# Completing a square for each off-diagonal term: one Cl–O σ bond and two lone pairs of methyl hypochlorite with its O–Cl bond stretched to 1.95 Å

Methyl hypochlorite (CH₃ClO, SMILES COCl), with its O–Cl bond stretched from 1.71 to 1.95 Å. Its heavy atoms lie in the xy plane. We keep 6 electrons in 4 localized RHF/6-31G* orbitals, and freeze the other 28. Filled in the mean field: 1 = p(Cl), 2 = pz(Cl), 3 = σ(O–Cl). Empty: 4 = σ*(O–Cl). Only the repulsion integrals that round to at least 30 millihartree in size are kept, and the mean field of the others is included in h.

H = Σ h_pq E_pq + ½ Σ (pq|rs) (E_pq E_rs − δ_qr E_ps), where E_pq = a†_p↑ a_q↑ + a†_p↓ a_q↓. It is defined by these rounded integrals, in units of 10 millihartree, with h_pq = h_qp and (pq|rs) = (qp|rs) = (rs|pq). Any others are zero.
h11 = −269, h22 = −269, h33 = −271, h44 = −228, h34 = 36
(11|11) = 53, (11|22) = 47, (11|33) = 38, (11|44) = 38, (22|22) = 53, (22|33) = 38, (22|44) = 38, (33|33) = 55, (33|44) = 52, (44|44) = 53
(12|12) = 3, (34|34) = 18
(11|34) = −10, (22|34) = −10, (33|34) = 6, (44|34) = 8

Proved bounds are rounded outwards, the gaps between them come from the printed numbers, and a number after “at most” is rounded up. Means, estimates and other approximate numbers below are rounded one at a time, so a list of them can miss its exact total in the last digit, and one that shows as zero may just be small. The bounds and gains that are used to compare choices come from unrounded coefficients, so a proof with rounded ones can differ from them. Choices that are combined are tuned again together, so their gains do not simply add.

The aim is to bound the lowest energy E with three up and three down electrons from below, by using the Cauchy–Schwarz inequality to trade every term that moves electrons for terms that only count them.

## A trial state

H is small enough to diagonalize numerically, so we use the ground state and its energy to choose a short trial state, allowing up to nine configurations and 30 determinants in all. For an upper bound, mix these configurations, where |22↑↓⟩ means a†_1↑ a†_1↓ a†_2↑ a†_2↓ a†_3↑ a†_4↓ acting on the vacuum, and so on:
φ1 = |2220⟩
φ2 = |2202⟩
φ3 = |22↑↓⟩ − |22↓↑⟩
The determinant |2220⟩ has the energy −2·269 − 2·269 − 2·271 + 53 + 53 + 55 + 4·47 + 4·38 + 4·38 − 2·3 = −971. By the Slater–Condon rules, the lower triangle of ⟨φi|H + 971|φj⟩ is
φ1: 0
φ2: 18, 84
φ3: 4, 8, 116
Take ψ = 50 φ1 − 10 φ2 − φ3. Then ⟨ψ|H + 971|ψ⟩ = −9724 and ⟨ψ|ψ⟩ = 2602, so E ≤ −971 − 9724/2602 ≤ −974.73.

## The terms to pay for

Write a1 = a_1↑ and b1 = a_1↓, x1 = a1†a1 and y1 = b1†b1 for their occupations, x1′ = 1 − x1, and so on. Let D be the part of H that is diagonal in these occupations. The ground state can be taken even or odd under reversing all spins. Then a term and its mirror image have the same mean, so we add their coefficients, and we average over each determinant and its mirror image. Measured from −971, D has the values
|2220⟩ 0, |2↑2↓⟩ 21, |↑22↓⟩ 21, |22↑↓⟩ 40, |2↑↓2⟩ 62, |↑2↓2⟩ 62, |↑↓22⟩ 66, |2022⟩ 72, |0222⟩ 72, |2202⟩ 84

The amplitude of a single hop can depend on the other occupations. Wherever the hop can act, we can rewrite it by using x + x′ = 1 and the fixed numbers of electrons: the x′ add up to 1 and the y′ add up to 1. We choose the form whose pieces will be cheapest, which usually means factors that are rarely 1 in ψ:
a4†a3: 72 − 20 x1 − 20 y1 − 20 x2 − 20 y2 + 12 y3 + 16 y4 becomes 40 y1′ + 40 y2′ + 8 y3′ + 4 y4′

The rest of H is then Σ t (X + X†), with these terms.

| term | X | t | 2t ⟨X⟩ in ψ |
| --- | --- | --- | --- |
| 1 | a1†b2†b1a2 | 3 | 0.00 |
| 2 | a2†b2†b1a1 | 3 | 0.00 |
| 3 | a3†b4†b3a4 | 18 | 0.01 |
| 4 | a4†b4†b3a3 | 18 | −6.92 |
| 5 | y1′a4†a3 | 40 | 0.00 |
| 6 | y2′a4†a3 | 40 | 0.00 |
| 7 | y3′a4†a3 | 8 | 0.06 |
| 8 | y4′a4†a3 | 4 | −0.15 |

## Choosing how to factor each term

If X = ±A†B, and α and β are positive with αβ ≥ t², then
α A†A + β B†B + t (X + X†) = (αA ± tB)†(αA ± tB)/α + (β − t²/α) B†B ≥ 0.
So the term can be traded for −α A†A − β B†B, which is diagonal. In a state where these two have the means p and q, the best ratio is α/β = q/p, and the trade costs 2|t| √(pq). We want the factoring with the smallest pq, among those with at most two fermion operators in each factor. To estimate p and q, use ψ, adding 0.001 to the probability of every determinant, without normalizing again, so that none is free.

Term 3, a3†b4†b3a4:
(b4a3)†(b3a4): ⟨x3y4⟩ ≈ 0.0094 and ⟨x4y3⟩ ≈ 0.0094, which costs about 0.34
−(b3†a3)†(b4†a4): ⟨x3y3′⟩ ≈ 0.0034 and ⟨x4y4′⟩ ≈ 0.0034, which costs about 0.12
(a4†a3)†(b4†b3): ⟨x3x4′⟩ ≈ 0.9652 and ⟨y3y4′⟩ ≈ 0.9652, which costs about 34.75
(b3†b4)†(a3†a4): ⟨y3′y4⟩ ≈ 0.0428 and ⟨x3′x4⟩ ≈ 0.0428, which costs about 1.54
−(a4†b4)†(a3†b3): ⟨x4′y4⟩ ≈ 0.0034 and ⟨x3′y3⟩ ≈ 0.0034, which costs about 0.12
(a4†b3†)†(a3†b4†): ⟨x4′y3′⟩ ≈ 0.0014 and ⟨x3′y4′⟩ ≈ 0.0014, which costs about 0.05
Take (a4†b3†)†(a3†b4†).

Term 4, a4†b4†b3a3:
(b4a4)†(b3a3): ⟨x4y4⟩ ≈ 0.0474 and ⟨x3y3⟩ ≈ 0.9698, which costs about 7.72
−(b3†a4)†(b4†a3): ⟨x4y3′⟩ ≈ 0.0414 and ⟨x3y4′⟩ ≈ 0.9638, which costs about 7.19
(a3†a4)†(b4†b3): ⟨x3′x4⟩ ≈ 0.0428 and ⟨y3y4′⟩ ≈ 0.9652, which costs about 7.32
(b3†b4)†(a4†a3): ⟨y3′y4⟩ ≈ 0.0428 and ⟨x3x4′⟩ ≈ 0.9652, which costs about 7.32
−(a3†b4)†(a4†b3): ⟨x3′y4⟩ ≈ 0.0414 and ⟨x4′y3⟩ ≈ 0.9638, which costs about 7.19
(a3†b3†)†(a4†b4†): ⟨x3′y3′⟩ ≈ 0.0394 and ⟨x4′y4′⟩ ≈ 0.9618, which costs about 7.01
Take (a3†b3†)†(a4†b4†).

Term 5, y1′a4†a3:
(b1†a4)†(b1†a3): ⟨x4y1′⟩ ≈ 0.003 and ⟨x3y1′⟩ ≈ 0.003, which costs about 0.24
−(a3†b1†)†(a4†b1†): ⟨x3′y1′⟩ ≈ 0.001 and ⟨x4′y1′⟩ ≈ 0.001, which costs about 0.08
(y1′)†(a4†a3): ⟨y1′⟩ ≈ 0.004 and ⟨x3x4′⟩ ≈ 0.965, which costs about 4.97
(a3†a4)†(y1′): ⟨x3′x4⟩ ≈ 0.043 and ⟨y1′⟩ ≈ 0.004, which costs about 1.05
Take −(a3†b1†)†(a4†b1†).

Term 8, y4′a4†a3:
(b4†a4)†(b4†a3): ⟨x4y4′⟩ ≈ 0.0034 and ⟨x3y4′⟩ ≈ 0.9638, which costs about 0.46
−(a3†b4†)†(a4†b4†): ⟨x3′y4′⟩ ≈ 0.0014 and ⟨x4′y4′⟩ ≈ 0.9618, which costs about 0.29
(y4′)†(a4†a3): ⟨y4′⟩ ≈ 0.965 and ⟨x3x4′⟩ ≈ 0.965, which costs about 7.72
(a3†a4)†(y4′): ⟨x3′x4⟩ ≈ 0.043 and ⟨y4′⟩ ≈ 0.965, which costs about 1.63
Take −(a3†b4†)†(a4†b4†).

## Balancing the squares

Factor the other terms by the same rule. The bound will be the lowest value of what is left of D, so no determinant may be lowered too far. Each proof is tuned with a small margin for rounding and a slight preference for small α and β, which can lower its bound a little. With the ratios that suit ψ, |22↑↓⟩ would be left at about −52.1. Shifting the ratios numerically, to make the lowest value as high as possible, gives these.

| term | t | X | α A†A | β B†B | slack in ψ |
| --- | --- | --- | --- | --- | --- |
| 1 | 3 | (a2†b1†)†(a1†b2†) | 3 x2′y1′ | 3 x1′y2′ | 0.00 |
| 2 | 3 | (a1†b1†)†(a2†b2†) | 3 x1′y1′ | 3 x2′y2′ | 0.00 |
| 3 | 18 | (a4†b3†)†(a3†b4†) | 18 x4′y3′ | 18 x3′y4′ | 0.03 |
| 4 | 18 | (a3†b3†)†(a4†b4†) | 83.9 x3′y3′ | 3.87 x4′y4′ | 0.02 |
| 5 | 40 | −(a3†b1†)†(a4†b1†) | 40 x3′y1′ | 40 x4′y1′ | 0.00 |
| 6 | 40 | −(a3†b2†)†(a4†b2†) | 40 x3′y2′ | 40 x4′y2′ | 0.00 |
| 7 | 8 | −(a3†b3†)†(a4†b3†) | 4.08 x3′y3′ | 15.7 x4′y3′ | 0.22 |
| 8 | 4 | −(a3†b4†)†(a4†b4†) | 36 x3′y4′ | 0.45 x4′y4′ | 0.29 |

What is left of D is
|2220⟩ −4.32, |2↑2↓⟩ 1, |↑22↓⟩ 1, |22↑↓⟩ −3.85, |2↑↓2⟩ 42, |↑2↓2⟩ 42, |↑↓22⟩ 63, |2022⟩ 69, |0222⟩ 69, |2202⟩ −3.98
Its lowest value gives E ≥ −971 − 4.32 = −975.32. That is at most 0.59 below the upper bound. The slacks in the table account for 0.56, and determinants that are left above the lowest for 0.01. Rounding accounts for the remaining 0.02.

## Looking for better squares

No ratios can do much better with these squares, because they can't rule out a mixture of determinants with about these probabilities, each including its mirror image, in which the terms lower the energy by as much as the squares allow:
|2220⟩ 0.935, |22↑↓⟩ 0.022, |2202⟩ 0.043
These are rounded, and any under 0.000001 are left out, so they may not add up to exactly 1.

A new square can help only if it rules that mixture out.
- Another factoring can help only if its pq is smaller for the mixture.
- Putting 1 = a†a + aa† between A† and B, for any spin orbital, gives factors with one more fermion operator, which lower fewer determinants.
- A square of two products lets its term lower the energy, whatever its sign in ψ. If the term doesn't really lower the energy, add a third product that cancels the other two on ψ. Its cross terms change other terms' coefficients.

For each term, we scan all the other factorings, and all the ways to insert 1 just once in its present factoring, to find which cost least for the mixture. We also scan the terms' factors for a third product that cancels well. The candidates are the most promising few of each kind, judged by their costs and by the terms' signs in ψ.

With the best unrounded ratios, the squares so far give about −975.28. Here are the candidates that the scan picks, with costs from the unrounded probabilities, and each with the rise from that when all the ratios are balanced again (computed, not proved).
1. Factor some of term 1 as −(b1†a1)†(b2†a2). Its cost for the mixture goes from 0.00 to 0.00. Rise: 0.00.
2. Factor some of term 2 as −(b1†a2)†(b2†a1). Its cost for the mixture goes from 0.00 to 0.00. Rise: 0.00.
3. Square a4†b3† + a3†b4† + 0.2 a3†b3† for term 3. That term's full cost for the mixture is 0.40, and it contributes 0.01 in ψ. Rise: 0.00.
4. Square a3†b3† − a4†b3† + 0.22 a4†b4† for term 7. That term's full cost for the mixture is 0.35, and it contributes 0.06 in ψ. Rise: 0.47.
We add them in turn, largest rise first, and keep up to four that each gain more than 0.03 plus 6% of the gap to the upper bound, both alone and on top of those already kept. If together they close less than 15% of that gap, we keep none.
Take candidate 4, for a bound of about −974.81.

What can't be ruled out now is a mixture of determinants with about these probabilities, each including its mirror image, in which the terms lower the energy by as much as the squares allow:
|2220⟩ 0.955, |22↑↓⟩ 0.0050, |2202⟩ 0.040
These are rounded, and any under 0.000001 are left out, so they may not add up to exactly 1.

With the best unrounded ratios, the squares so far give about −974.81. Here are the candidates that the scan picks, with costs from the unrounded probabilities, and each with the rise from that when all the ratios are balanced again (computed, not proved).
1. Factor some of term 1 as −(b1†a1)†(b2†a2). Its cost for the mixture goes from 0.00 to 0.00. Rise: 0.00.
2. Factor some of term 2 as −(b1†a2)†(b2†a1). Its cost for the mixture goes from 0.00 to 0.00. Rise: 0.00.
3. Square a4†b3† + a3†b4† + 0.2 a3†b3† for term 3. That term's full cost for the mixture is 0.09, and it contributes 0.01 in ψ. Rise: 0.07.
Take candidate 3, for a bound of about −974.74.

We allow only two rounds, so we stop here.

## The improved proof

With |A|² = A†A, subtract
18.2|a3†b3† − a4†b3† + 0.22 a4†b4†|², which takes 18.2 x3′y3′ + 18.2 x4′y3′ + 0.88088 x4′y4′ from D
24|a4†b3† + a3†b4† + 0.2 a3†b3†|², which takes 24 x4′y3′ + 24 x3′y4′ + 0.96 x3′y3′ from D
That leaves t = −6 for term 3, t = 13.996 for term 4, t = −0.6 for term 7 and t = −0.004 for term 8.

| term | t | X | α A†A | β B†B | slack in ψ |
| --- | --- | --- | --- | --- | --- |
| 1 | 3 | (a2†b1†)†(a1†b2†) | 3 x2′y1′ | 3 x1′y2′ | 0.00 |
| 2 | 3 | (a1†b1†)†(a2†b2†) | 3 x1′y1′ | 3 x2′y2′ | 0.00 |
| 3 | −6 | (a4†b3†)†(a3†b4†) | 6 x4′y3′ | 6 x3′y4′ | 0.00 |
| 4 | 13.996 | (a3†b3†)†(a4†b4†) | 68.2 x3′y3′ | 2.88 x4′y4′ | 0.01 |
| 5 | 40 | −(a3†b1†)†(a4†b1†) | 40 x3′y1′ | 40 x4′y1′ | 0.00 |
| 6 | 40 | −(a3†b2†)†(a4†b2†) | 40 x3′y2′ | 40 x4′y2′ | 0.00 |
| 7 | −0.6 | −(a3†b3†)†(a4†b3†) | 0.05 x3′y3′ | 8.7 x4′y3′ | 0.00 |
| 8 | −0.004 | −(a3†b4†)†(a4†b4†) | 0.28 x3′y4′ | 0.01 x4′y4′ | 0.01 |

What is left of D is
|2220⟩ −3.77088, |2↑2↓⟩ 1, |↑22↓⟩ 1, |22↑↓⟩ −3.59, |2↑↓2⟩ 42, |↑2↓2⟩ 42, |↑↓22⟩ 63, |2022⟩ 69, |0222⟩ 69, |2202⟩ −3.41
Its lowest value gives E ≥ −971 − 3.77088 = −974.77088. That is at most 0.05 below the upper bound. The slacks in the table account for 0.02, the squares of three products for 0.00, and determinants that are left above the lowest for 0.01. Rounding accounts for the remaining 0.02.

## Result

So, rounding outwards, −974.78 ≤ E ≤ −974.73 is proved for this Hamiltonian. The window is 0.05 wide (about 0.50 millihartree), against the 3.73 by which the upper bound lies below the lowest determinant. Diagonalizing in floating point gives E ≈ −974.74, which isn't part of the proof.

# The same method for one Cl–O σ bond and two lone pairs of methyl hypochlorite with its O–Cl bond stretched to 2.30 Å

Methyl hypochlorite (CH₃ClO, SMILES COCl), with its O–Cl bond stretched from 1.71 to 2.30 Å. Its heavy atoms lie in the xy plane. We keep 6 electrons in 4 localized RHF/6-31G* orbitals, and freeze the other 28. Filled in the mean field: 1 = p(Cl), 2 = pz(Cl), 3 = σ(O–Cl). Empty: 4 = σ*(O–Cl). Only the repulsion integrals that round to at least 20 millihartree in size are kept, and the mean field of the others is included in h.

H = Σ h_pq E_pq + ½ Σ (pq|rs) (E_pq E_rs − δ_qr E_ps), where E_pq = a†_p↑ a_q↑ + a†_p↓ a_q↓. It is defined by these rounded integrals, in units of 10 millihartree, with h_pq = h_qp and (pq|rs) = (qp|rs) = (rs|pq). Any others are zero.
h11 = −261, h22 = −261, h33 = −239, h44 = −208, h34 = 41
(11|11) = 53, (11|22) = 47, (11|33) = 37, (11|44) = 33, (22|22) = 53, (22|33) = 37, (22|44) = 33, (33|33) = 46, (33|44) = 46, (44|44) = 51
(12|12) = 3, (13|13) = 2, (23|23) = 2, (34|34) = 18
(11|34) = −12, (22|34) = −12, (33|34) = 3, (44|34) = 10
(13|14) = −2, (23|24) = −2

The aim is to bound the lowest energy E with three up and three down electrons from below, by using the Cauchy–Schwarz inequality to trade every term that moves electrons for terms that only count them.

## A trial state

H is small enough to diagonalize numerically, so we use the ground state and its energy to choose a short trial state, allowing up to nine configurations and 30 determinants in all. For an upper bound, mix these configurations, where |22↑↓⟩ means a†_1↑ a†_1↓ a†_2↑ a†_2↓ a†_3↑ a†_4↓ acting on the vacuum, and so on:
φ1 = |2220⟩
φ2 = |2202⟩
φ3 = |22↑↓⟩ − |22↓↑⟩
The determinant |2220⟩ has the energy −2·261 − 2·261 − 2·239 + 53 + 53 + 46 + 4·47 + 4·37 + 4·37 − 2·3 − 2·2 − 2·2 = −900. By the Slater–Condon rules, the lower triangle of ⟨φi|H + 900|φj⟩ is
φ1: 0
φ2: 18, 43
φ3: 0, 14, 74
Take ψ = 50 φ1 − 19 φ2 + 3 φ3. Then ⟨ψ|H + 900|ψ⟩ = −19607 and ⟨ψ|ψ⟩ = 2879, so E ≤ −900 − 19607/2879 ≤ −906.81.

## The terms to pay for

The ground state can be taken even or odd under reversing all spins. Then a term and its mirror image have the same mean, so we add their coefficients, and we average over each determinant and its mirror image. Measured from −900, D has the values
|2220⟩ 0, |2↑2↓⟩ 10, |↑22↓⟩ 10, |22↑↓⟩ 19, |2↑↓2⟩ 38, |↑2↓2⟩ 38, |2202⟩ 43, |↑↓22⟩ 52, |2022⟩ 58, |0222⟩ 58

The amplitude of a single hop can depend on the other occupations. Wherever the hop can act, we can rewrite it by using x + x′ = 1 and the fixed numbers of electrons: the x′ add up to 1 and the y′ add up to 1. We choose the form whose pieces will be cheapest, which usually means factors that are rarely 1 in ψ:
a4†a3: 82 − 20 x1 − 24 y1 − 20 x2 − 24 y2 + 6 y3 + 20 y4 becomes 44 y1′ + 44 y2′ + 14 y3′

The rest of H is then Σ t (X + X†), with these terms.

| term | X | t | 2t ⟨X⟩ in ψ |
| --- | --- | --- | --- |
| 1 | a1†b2†b1a2 | 3 | 0.00 |
| 2 | a1†b3†b1a3 | 2 | 0.00 |
| 3 | a1†b4†b1a3 | −4 | 0.00 |
| 4 | a2†b2†b1a1 | 3 | 0.00 |
| 5 | a2†b3†b2a3 | 2 | 0.00 |
| 6 | a2†b4†b2a3 | −4 | 0.00 |
| 7 | a3†b3†b1a1 | 2 | 0.00 |
| 8 | a3†b4†b1a1 | −4 | 0.00 |
| 9 | a3†b3†b2a2 | 2 | 0.00 |
| 10 | a3†b4†b2a2 | −4 | 0.00 |
| 11 | a3†b4†b3a4 | 18 | 0.11 |
| 12 | a4†b4†b3a3 | 18 | −11.88 |
| 13 | y1′a4†a3 | 44 | 0.00 |
| 14 | y2′a4†a3 | 44 | 0.00 |
| 15 | y3′a4†a3 | 14 | −0.55 |

## Choosing how to factor each term

Term 11, a3†b4†b3a4:
(b4a3)†(b3a4): ⟨x3y4⟩ ≈ 0.0121 and ⟨x4y3⟩ ≈ 0.0121, which costs about 0.44
−(b3†a3)†(b4†a4): ⟨x3y3′⟩ ≈ 0.006 and ⟨x4y4′⟩ ≈ 0.006, which costs about 0.22
(a4†a3)†(b4†b3): ⟨x3x4′⟩ ≈ 0.8755 and ⟨y3y4′⟩ ≈ 0.8755, which costs about 31.52
(b3†b4)†(a3†a4): ⟨y3′y4⟩ ≈ 0.1325 and ⟨x3′x4⟩ ≈ 0.1325, which costs about 4.77
−(a4†b4)†(a3†b3): ⟨x4′y4⟩ ≈ 0.006 and ⟨x3′y3⟩ ≈ 0.006, which costs about 0.22
(a4†b3†)†(a3†b4†): ⟨x4′y3′⟩ ≈ 0.0041 and ⟨x3′y4′⟩ ≈ 0.0041, which costs about 0.15
Take (a4†b3†)†(a3†b4†).

Term 12, a4†b4†b3a3:
(b4a4)†(b3a3): ⟨x4y4⟩ ≈ 0.1344 and ⟨x3y3⟩ ≈ 0.8774, which costs about 12.36
−(b3†a4)†(b4†a3): ⟨x4y3′⟩ ≈ 0.1284 and ⟨x3y4′⟩ ≈ 0.8714, which costs about 12.04
(a3†a4)†(b4†b3): ⟨x3′x4⟩ ≈ 0.1325 and ⟨y3y4′⟩ ≈ 0.8755, which costs about 12.26
(b3†b4)†(a4†a3): ⟨y3′y4⟩ ≈ 0.1325 and ⟨x3x4′⟩ ≈ 0.8755, which costs about 12.26
−(a3†b4)†(a4†b3): ⟨x3′y4⟩ ≈ 0.1284 and ⟨x4′y3⟩ ≈ 0.8714, which costs about 12.04
(a3†b3†)†(a4†b4†): ⟨x3′y3′⟩ ≈ 0.1264 and ⟨x4′y4′⟩ ≈ 0.8694, which costs about 11.93
Take (a3†b3†)†(a4†b4†).

Term 13, y1′a4†a3:
(b1†a4)†(b1†a3): ⟨x4y1′⟩ ≈ 0.003 and ⟨x3y1′⟩ ≈ 0.003, which costs about 0.26
−(a3†b1†)†(a4†b1†): ⟨x3′y1′⟩ ≈ 0.001 and ⟨x4′y1′⟩ ≈ 0.001, which costs about 0.09
(y1′)†(a4†a3): ⟨y1′⟩ ≈ 0.004 and ⟨x3x4′⟩ ≈ 0.875, which costs about 5.21
(a3†a4)†(y1′): ⟨x3′x4⟩ ≈ 0.133 and ⟨y1′⟩ ≈ 0.004, which costs about 2.03
Take −(a3†b1†)†(a4†b1†).

Term 15, y3′a4†a3:
(b3†a4)†(b3†a3): ⟨x4y3′⟩ ≈ 0.12839 and ⟨x3y3′⟩ ≈ 0.00613, which costs about 0.79
−(a3†b3†)†(a4†b3†): ⟨x3′y3′⟩ ≈ 0.1264 and ⟨x4′y3′⟩ ≈ 0.0041, which costs about 0.64
(y3′)†(a4†a3): ⟨y3′⟩ ≈ 0.1325 and ⟨x3x4′⟩ ≈ 0.8755, which costs about 9.54
(a3†a4)†(y3′): ⟨x3′x4⟩ ≈ 0.1325 and ⟨y3′⟩ ≈ 0.1325, which costs about 3.71
Take −(a3†b3†)†(a4†b3†).

## Balancing the squares

Factor the other terms by the same rule. With the ratios that suit ψ, |22↑↓⟩ would be left at about −39.7. Shifting the ratios numerically, to make the lowest value as high as possible, gives these.

| term | t | X | α A†A | β B†B | slack in ψ |
| --- | --- | --- | --- | --- | --- |
| 1 | 3 | (a2†b1†)†(a1†b2†) | 3 x2′y1′ | 3 x1′y2′ | 0.00 |
| 2 | 2 | (a3†b1†)†(a1†b3†) | 2 x3′y1′ | 2 x1′y3′ | 0.00 |
| 3 | −4 | (a3†b1†)†(a1†b4†) | 5.28 x3′y1′ | 3.04 x1′y4′ | 0.00 |
| 4 | 3 | (a1†b1†)†(a2†b2†) | 3 x1′y1′ | 3 x2′y2′ | 0.00 |
| 5 | 2 | (a3†b2†)†(a2†b3†) | 2 x3′y2′ | 2 x2′y3′ | 0.00 |
| 6 | −4 | (a3†b2†)†(a2†b4†) | 5.28 x3′y2′ | 3.04 x2′y4′ | 0.00 |
| 7 | 2 | (a1†b1†)†(a3†b3†) | 24 x1′y1′ | 0.17 x3′y3′ | 0.02 |
| 8 | −4 | (a1†b1†)†(a3†b4†) | 38 x1′y1′ | 0.43 x3′y4′ | 0.00 |
| 9 | 2 | (a2†b2†)†(a3†b3†) | 24 x2′y2′ | 0.17 x3′y3′ | 0.02 |
| 10 | −4 | (a2†b2†)†(a3†b4†) | 38 x2′y2′ | 0.43 x3′y4′ | 0.00 |
| 11 | 18 | (a4†b3†)†(a3†b4†) | 18 x4′y3′ | 18 x3′y4′ | 0.23 |
| 12 | 18 | (a3†b3†)†(a4†b4†) | 39.5 x3′y3′ | 8.21 x4′y4′ | 0.20 |
| 13 | 44 | −(a3†b1†)†(a4†b1†) | 58.1 x3′y1′ | 33.33 x4′y1′ | 0.00 |
| 14 | 44 | −(a3†b2†)†(a4†b2†) | 58.1 x3′y2′ | 33.33 x4′y2′ | 0.00 |
| 15 | 14 | −(a3†b3†)†(a4†b3†) | 11.27 x3′y3′ | 17.4 x4′y3′ | 0.91 |

What is left of D is
|2220⟩ −8.21, |2↑2↓⟩ −8.185, |↑22↓⟩ −8.185, |22↑↓⟩ −8.13, |2↑↓2⟩ 4.31, |↑2↓2⟩ 4.31, |2202⟩ −8.11, |↑↓22⟩ 49, |2022⟩ −7, |0222⟩ −7
Its lowest value gives E ≥ −900 − 8.21 = −908.21. That is at most 1.40 below the upper bound. The slacks in the table account for 1.38, and determinants that are left above the lowest for 0.01. Rounding accounts for the remaining 0.01.

## Looking for better squares

No ratios can do much better with these squares, because they can't rule out a mixture of determinants with about these probabilities, each including its mirror image, in which the terms lower the energy by as much as the squares allow:
|2220⟩ 0.679, |22↑↓⟩ 0.179, |2202⟩ 0.140, |2022⟩ 0.00095, |0222⟩ 0.00095
These are rounded, and any under 0.000001 are left out, so they may not add up to exactly 1.

With the best unrounded ratios, the squares so far give about −908.17. Here are the candidates that the scan picks, with costs from the unrounded probabilities, and each with the rise from that when all the ratios are balanced again (computed, not proved).
1. Factor some of term 1 as −(b1†a1)†(b2†a2). Its cost for the mixture goes from 0.00 to 0.00. Rise: 0.00.
2. Factor some of term 4 as −(b1†a2)†(b2†a1). Its cost for the mixture goes from 0.01 to 0.01. Rise: 0.00.
3. Square a1†b1† − a3†b4† + 0.16 a3†b3† for term 8. That term's full cost for the mixture is 0.07, and it contributes 0.00 in ψ. Rise: 0.00.
4. Square a2†b2† − a3†b4† + 0.16 a3†b3† for term 10. That term's full cost for the mixture is 0.07, and it contributes 0.00 in ψ. Rise: 0.00.
5. Square a4†b3† + a3†b4† − 0.32 a3†b3† for term 11. That term's full cost for the mixture is 3.22, and it contributes 0.11 in ψ. Rise: 1.33.
Take candidate 5, for a bound of about −906.84.

We scan again, and try four candidates, but none adds enough to keep. The best would raise the bound by about 0.01 (computed, not proved).

## The improved proof

With |A|² = A†A, subtract
18|a4†b3† + a3†b4† − 0.32 a3†b3†|², which takes 18 x4′y3′ + 18 x3′y4′ + 1.8432 x3′y3′ from D
That leaves t = 0 for term 11 and t = 2.48 for term 15.

| term | t | X | α A†A | β B†B | slack in ψ |
| --- | --- | --- | --- | --- | --- |
| 1 | 3 | (a2†b1†)†(a1†b2†) | 3 x2′y1′ | 3 x1′y2′ | 0.00 |
| 2 | 2 | (a3†b1†)†(a1†b3†) | 2 x3′y1′ | 2 x1′y3′ | 0.00 |
| 3 | −4 | (a3†b1†)†(a1†b4†) | 5.7 x3′y1′ | 2.81 x1′y4′ | 0.00 |
| 4 | 3 | (a1†b1†)†(a2†b2†) | 3 x1′y1′ | 3 x2′y2′ | 0.00 |
| 5 | 2 | (a3†b2†)†(a2†b3†) | 2 x3′y2′ | 2 x2′y3′ | 0.00 |
| 6 | −4 | (a3†b2†)†(a2†b4†) | 5.7 x3′y2′ | 2.81 x2′y4′ | 0.00 |
| 7 | 2 | (a1†b1†)†(a3†b3†) | 45 x1′y1′ | 0.09 x3′y3′ | 0.01 |
| 8 | −4 | (a1†b1†)†(a3†b4†) | 16.4 x1′y1′ | 0.98 x3′y4′ | 0.00 |
| 9 | 2 | (a2†b2†)†(a3†b3†) | 45 x2′y2′ | 0.09 x3′y3′ | 0.01 |
| 10 | −4 | (a2†b2†)†(a3†b4†) | 16.4 x2′y2′ | 0.98 x3′y4′ | 0.00 |
| 12 | 18 | (a3†b3†)†(a4†b4†) | 47.2 x3′y3′ | 6.87 x4′y4′ | 0.00 |
| 13 | 44 | −(a3†b1†)†(a4†b1†) | 62.7 x3′y1′ | 30.88 x4′y1′ | 0.00 |
| 14 | 44 | −(a3†b2†)†(a4†b2†) | 62.7 x3′y2′ | 30.88 x4′y2′ | 0.00 |
| 15 | 2.48 | −(a3†b3†)†(a4†b3†) | 0.48 x3′y3′ | 13 x4′y3′ | 0.00 |

What is left of D is
|2220⟩ −6.87, |2↑2↓⟩ −6.845, |↑22↓⟩ −6.845, |22↑↓⟩ −6.48, |2↑↓2⟩ 1.8, |↑2↓2⟩ 1.8, |2202⟩ −6.7032, |↑↓22⟩ 49, |2022⟩ −6.4, |0222⟩ −6.4
Its lowest value gives E ≥ −900 − 6.87 = −906.87. That is at most 0.06 below the upper bound. The slacks in the table account for 0.02, the squares of three products for 0.00, and determinants that are left above the lowest for 0.02. Rounding accounts for the remaining 0.02.

## Result

So −906.87 ≤ E ≤ −906.81 is proved for this Hamiltonian. The window is 0.06 wide (about 0.60 millihartree), against the 6.81 by which the upper bound lies below the lowest determinant. Diagonalizing in floating point gives E ≈ −906.82, which isn't part of the proof.

# The same method for one Cl–O σ bond and two lone pairs of methyl hypochlorite with its O–Cl bond stretched to 3.95 Å

Methyl hypochlorite (CH₃ClO, SMILES COCl), with its O–Cl bond stretched from 1.71 to 3.95 Å. Its heavy atoms lie in the xy plane. We keep 6 electrons in 4 localized RHF/6-31G* orbitals, and freeze the other 28. Filled in the mean field: 1 = p(Cl), 2 = pz(Cl), 3 = σ(O–Cl). Empty: 4 = σ*(O–Cl). Only the repulsion integrals that round to at least 20 millihartree in size are kept, and the mean field of the others is included in h.

H = Σ h_pq E_pq + ½ Σ (pq|rs) (E_pq E_rs − δ_qr E_ps), where E_pq = a†_p↑ a_q↑ + a†_p↓ a_q↓. It is defined by these rounded integrals, in units of 10 millihartree, with h_pq = h_qp and (pq|rs) = (qp|rs) = (rs|pq). Any others are zero.
h11 = −251, h22 = −251, h33 = −205, h44 = −156, h34 = 63
(11|11) = 52, (11|22) = 46, (11|33) = 35, (11|44) = 23, (22|22) = 52, (22|33) = 35, (22|44) = 23, (33|33) = 36, (33|44) = 34, (44|44) = 47
(12|12) = 3, (13|13) = 2, (23|23) = 2, (34|34) = 20
(11|34) = −15, (22|34) = −15, (33|34) = −3, (44|34) = 14

The aim is to bound the lowest energy E with three up and three down electrons from below, by using the Cauchy–Schwarz inequality to trade every term that moves electrons for terms that only count them.

## A trial state

H is small enough to diagonalize numerically, so we use the ground state and its energy to choose a short trial state, allowing up to nine configurations and 30 determinants in all. For an upper bound, mix these configurations, where |22↑↓⟩ means a†_1↑ a†_1↓ a†_2↑ a†_2↓ a†_3↑ a†_4↓ acting on the vacuum, and so on:
φ1 = |2220⟩
φ2 = |2202⟩
φ3 = |22↑↓⟩ − |22↓↑⟩
The determinant |2220⟩ has the energy −2·251 − 2·251 − 2·205 + 52 + 52 + 36 + 4·46 + 4·35 + 4·35 − 2·3 − 2·2 − 2·2 = −824. By the Slater–Condon rules, the lower triangle of ⟨φi|H + 824|φj⟩ is
φ1: 0
φ2: 20, 21
φ3: 0, 34, 46
Take ψ = 20 φ1 − 17 φ2 + 7 φ3. Then ⟨ψ|H + 824|ψ⟩ = −13369 and ⟨ψ|ψ⟩ = 787, so E ≤ −824 − 13369/787 ≤ −840.98.

## The terms to pay for

The ground state can be taken even or odd under reversing all spins. Then a term and its mirror image have the same mean, so we add their coefficients, and we average over each determinant and its mirror image. Measured from −824, D has the values
|2220⟩ 0, |22↑↓⟩ 3, |2↑2↓⟩ 3, |↑22↓⟩ 3, |2202⟩ 21, |2↑↓2⟩ 31, |↑2↓2⟩ 31, |↑↓22⟩ 53, |2022⟩ 59, |0222⟩ 59

The amplitude of a single hop can depend on the other occupations. Wherever the hop can act, we can rewrite it by using x + x′ = 1 and the fixed numbers of electrons: the x′ add up to 1 and the y′ add up to 1. We choose the form whose pieces will be cheapest, which usually means factors that are rarely 1 in ψ:
a4†a3: 126 − 30 x1 − 30 y1 − 30 x2 − 30 y2 − 6 y3 + 28 y4 becomes 58 y1′ + 58 y2′ + 34 y3′

The rest of H is then Σ t (X + X†), with these terms.

| term | X | t | 2t ⟨X⟩ in ψ |
| --- | --- | --- | --- |
| 1 | a1†b2†b1a2 | 3 | 0.00 |
| 2 | a1†b3†b1a3 | 2 | 0.00 |
| 3 | a2†b2†b1a1 | 3 | 0.00 |
| 4 | a2†b3†b2a3 | 2 | 0.00 |
| 5 | a3†b3†b1a1 | 2 | 0.00 |
| 6 | a3†b3†b2a2 | 2 | 0.00 |
| 7 | a3†b4†b3a4 | 20 | 2.49 |
| 8 | a4†b4†b3a3 | 20 | −17.28 |
| 9 | y1′a4†a3 | 58 | 0.00 |
| 10 | y2′a4†a3 | 58 | 0.00 |
| 11 | y3′a4†a3 | 34 | −10.28 |

## Choosing how to factor each term

Term 5, a3†b3†b1a1:
(b3a3)†(b1a1): ⟨x3y3⟩ ≈ 0.517 and ⟨x1y1⟩ ≈ 1.009, which costs about 2.89
−(b1†a3)†(b3†a1): ⟨x3y1′⟩ ≈ 0.003 and ⟨x1y3′⟩ ≈ 0.432, which costs about 0.14
(a1†a3)†(b3†b1): ⟨x1′x3⟩ ≈ 0.004 and ⟨y1y3′⟩ ≈ 0.433, which costs about 0.17
(b1†b3)†(a3†a1): ⟨y1′y3⟩ ≈ 0.004 and ⟨x1x3′⟩ ≈ 0.433, which costs about 0.17
−(a1†b3)†(a3†b1): ⟨x1′y3⟩ ≈ 0.003 and ⟨x3′y1⟩ ≈ 0.432, which costs about 0.14
(a1†b1†)†(a3†b3†): ⟨x1′y1′⟩ ≈ 0.001 and ⟨x3′y3′⟩ ≈ 0.368, which costs about 0.08
Take (a1†b1†)†(a3†b3†).

Term 8, a4†b4†b3a3:
(b4a4)†(b3a3): ⟨x4y4⟩ ≈ 0.3762 and ⟨x3y3⟩ ≈ 0.5173, which costs about 17.65
−(b3†a4)†(b4†a3): ⟨x4y3′⟩ ≈ 0.3702 and ⟨x3y4′⟩ ≈ 0.5113, which costs about 17.40
(a3†a4)†(b4†b3): ⟨x3′x4⟩ ≈ 0.433 and ⟨y3y4′⟩ ≈ 0.575, which costs about 19.96
(b3†b4)†(a4†a3): ⟨y3′y4⟩ ≈ 0.433 and ⟨x3x4′⟩ ≈ 0.575, which costs about 19.96
−(a3†b4)†(a4†b3): ⟨x3′y4⟩ ≈ 0.3702 and ⟨x4′y3⟩ ≈ 0.5113, which costs about 17.40
(a3†b3†)†(a4†b4†): ⟨x3′y3′⟩ ≈ 0.3682 and ⟨x4′y4′⟩ ≈ 0.5093, which costs about 17.32
Take (a3†b3†)†(a4†b4†).

Term 9, y1′a4†a3:
(b1†a4)†(b1†a3): ⟨x4y1′⟩ ≈ 0.003 and ⟨x3y1′⟩ ≈ 0.003, which costs about 0.35
−(a3†b1†)†(a4†b1†): ⟨x3′y1′⟩ ≈ 0.001 and ⟨x4′y1′⟩ ≈ 0.001, which costs about 0.12
(y1′)†(a4†a3): ⟨y1′⟩ ≈ 0.004 and ⟨x3x4′⟩ ≈ 0.575, which costs about 5.56
(a3†a4)†(y1′): ⟨x3′x4⟩ ≈ 0.433 and ⟨y1′⟩ ≈ 0.004, which costs about 4.83
Take −(a3†b1†)†(a4†b1†).

Term 11, y3′a4†a3:
(b3†a4)†(b3†a3): ⟨x4y3′⟩ ≈ 0.3702 and ⟨x3y3′⟩ ≈ 0.0653, which costs about 10.57
−(a3†b3†)†(a4†b3†): ⟨x3′y3′⟩ ≈ 0.3682 and ⟨x4′y3′⟩ ≈ 0.0633, which costs about 10.38
(y3′)†(a4†a3): ⟨y3′⟩ ≈ 0.433 and ⟨x3x4′⟩ ≈ 0.575, which costs about 33.93
(a3†a4)†(y3′): ⟨x3′x4⟩ ≈ 0.4335 and ⟨y3′⟩ ≈ 0.4335, which costs about 29.48
Take −(a3†b3†)†(a4†b3†).

## Balancing the squares

Factor the other terms by the same rule. With the ratios that suit ψ, |22↑↓⟩ would be left at about −58.0. Shifting the ratios numerically, to make the lowest value as high as possible, gives these.

| term | t | X | α A†A | β B†B | slack in ψ |
| --- | --- | --- | --- | --- | --- |
| 1 | 3 | (a2†b1†)†(a1†b2†) | 3 x2′y1′ | 3 x1′y2′ | 0.00 |
| 2 | 2 | (a3†b1†)†(a1†b3†) | 2 x3′y1′ | 2 x1′y3′ | 0.00 |
| 3 | 3 | (a1†b1†)†(a2†b2†) | 3 x1′y1′ | 3 x2′y2′ | 0.00 |
| 4 | 2 | (a3†b2†)†(a2†b3†) | 2 x3′y2′ | 2 x2′y3′ | 0.00 |
| 5 | 2 | (a1†b1†)†(a3†b3†) | 87 x1′y1′ | 0.05 x3′y3′ | 0.02 |
| 6 | 2 | (a2†b2†)†(a3†b3†) | 87 x2′y2′ | 0.05 x3′y3′ | 0.02 |
| 7 | 20 | (a4†b3†)†(a3†b4†) | 20 x4′y3′ | 20 x3′y4′ | 4.98 |
| 8 | 20 | (a3†b3†)†(a4†b4†) | 12.7 x3′y3′ | 31.5 x4′y4′ | 3.39 |
| 9 | 58 | −(a3†b1†)†(a4†b1†) | 58 x3′y1′ | 58 x4′y1′ | 0.00 |
| 10 | 58 | −(a3†b2†)†(a4†b2†) | 58 x3′y2′ | 58 x4′y2′ | 0.00 |
| 11 | 34 | −(a3†b3†)†(a4†b3†) | 39.7 x3′y3′ | 29.12 x4′y3′ | 6.11 |

What is left of D is
|2220⟩ −31.5, |22↑↓⟩ −31.56, |2↑2↓⟩ −26, |↑22↓⟩ −26, |2202⟩ −31.5, |2↑↓2⟩ 0, |↑2↓2⟩ 0, |↑↓22⟩ 50, |2022⟩ −31, |0222⟩ −31
Its lowest value gives E ≥ −824 − 31.56 = −855.56. That is at most 14.58 below the upper bound. The slacks in the table account for 14.52, and determinants that are left above the lowest for 0.05. Rounding accounts for the remaining 0.01.

## Looking for better squares

No ratios can do much better with these squares, because they can't rule out a mixture of determinants with about these probabilities, each including its mirror image, in which the terms lower the energy by as much as the squares allow:
|2220⟩ 0.097, |22↑↓⟩ 0.661, |2202⟩ 0.242, |2022⟩ 0.00013, |0222⟩ 0.00013
These are rounded, and any under 0.000001 are left out, so they may not add up to exactly 1.

With the best unrounded ratios, the squares so far give about −855.54. Here are the candidates that the scan picks, with costs from the unrounded probabilities, and each with the rise from that when all the ratios are balanced again (computed, not proved).
1. Factor some of term 1 as −(b1†a1)†(b2†a2). Its cost for the mixture goes from 0.00 to 0.00. Rise: 0.00.
2. Factor some of term 2 as −(b1†a1)†(b3†a3). Its cost for the mixture goes from 0.00 to 0.00. Rise: 0.00.
3. Square a4†b3† + a3†b4† − 0.82 a3†b3† for term 7. That term's full cost for the mixture is 13.22, and it contributes 2.49 in ψ. Rise: 14.15.
4. Square a3†b3† − a4†b3† − 1.4 a3†b4† for term 11. That term's full cost for the mixture is 19.22, and it contributes −10.28 in ψ. Rise: 13.41.
Take candidate 3, for a bound of about −841.39.

We scan again, and try three candidates, but none raises the bound by as much as 0.01 (computed, not proved).

## The improved proof

With |A|² = A†A, subtract
20|a4†b3† + a3†b4† − 0.82 a3†b3†|², which takes 20 x4′y3′ + 20 x3′y4′ + 13.448 x3′y3′ from D
That leaves t = 0 for term 7 and t = 1.2 for term 11.

| term | t | X | α A†A | β B†B | slack in ψ |
| --- | --- | --- | --- | --- | --- |
| 1 | 3 | (a2†b1†)†(a1†b2†) | 3 x2′y1′ | 3 x1′y2′ | 0.00 |
| 2 | 2 | (a3†b1†)†(a1†b3†) | 2 x3′y1′ | 2 x1′y3′ | 0.00 |
| 3 | 3 | (a1†b1†)†(a2†b2†) | 3 x1′y1′ | 3 x2′y2′ | 0.00 |
| 4 | 2 | (a3†b2†)†(a2†b3†) | 2 x3′y2′ | 2 x2′y3′ | 0.00 |
| 5 | 2 | (a1†b1†)†(a3†b3†) | 73 x1′y1′ | 0.06 x3′y3′ | 0.02 |
| 6 | 2 | (a2†b2†)†(a3†b3†) | 73 x2′y2′ | 0.06 x3′y3′ | 0.02 |
| 8 | 20 | (a3†b3†)†(a4†b4†) | 22.9 x3′y3′ | 17.47 x4′y4′ | 0.01 |
| 9 | 58 | −(a3†b1†)†(a4†b1†) | 82.4 x3′y1′ | 40.83 x4′y1′ | 0.00 |
| 10 | 58 | −(a3†b2†)†(a4†b2†) | 82.4 x3′y2′ | 40.83 x4′y2′ | 0.00 |
| 11 | 1.2 | −(a3†b3†)†(a4†b3†) | 1.8 x3′y3′ | 0.8 x4′y3′ | 0.35 |

What is left of D is
|2220⟩ −17.47, |22↑↓⟩ −17.4, |2↑2↓⟩ −17.415, |↑22↓⟩ −17.415, |2202⟩ −17.268, |2↑↓2⟩ −12.2, |↑2↓2⟩ −12.2, |↑↓22⟩ 50, |2022⟩ −17, |0222⟩ −17
Its lowest value gives E ≥ −824 − 17.47 = −841.47. That is at most 0.49 below the upper bound. The slacks in the table account for 0.40, the squares of three products for 0.00, and determinants that are left above the lowest for 0.08. Rounding accounts for the remaining 0.01.

## Result

So −841.47 ≤ E ≤ −840.98 is proved for this Hamiltonian. The window is 0.49 wide (about 4.9 millihartree), against the 16.98 by which the upper bound lies below the lowest determinant. Diagonalizing in floating point gives E ≈ −841.03, which isn't part of the proof.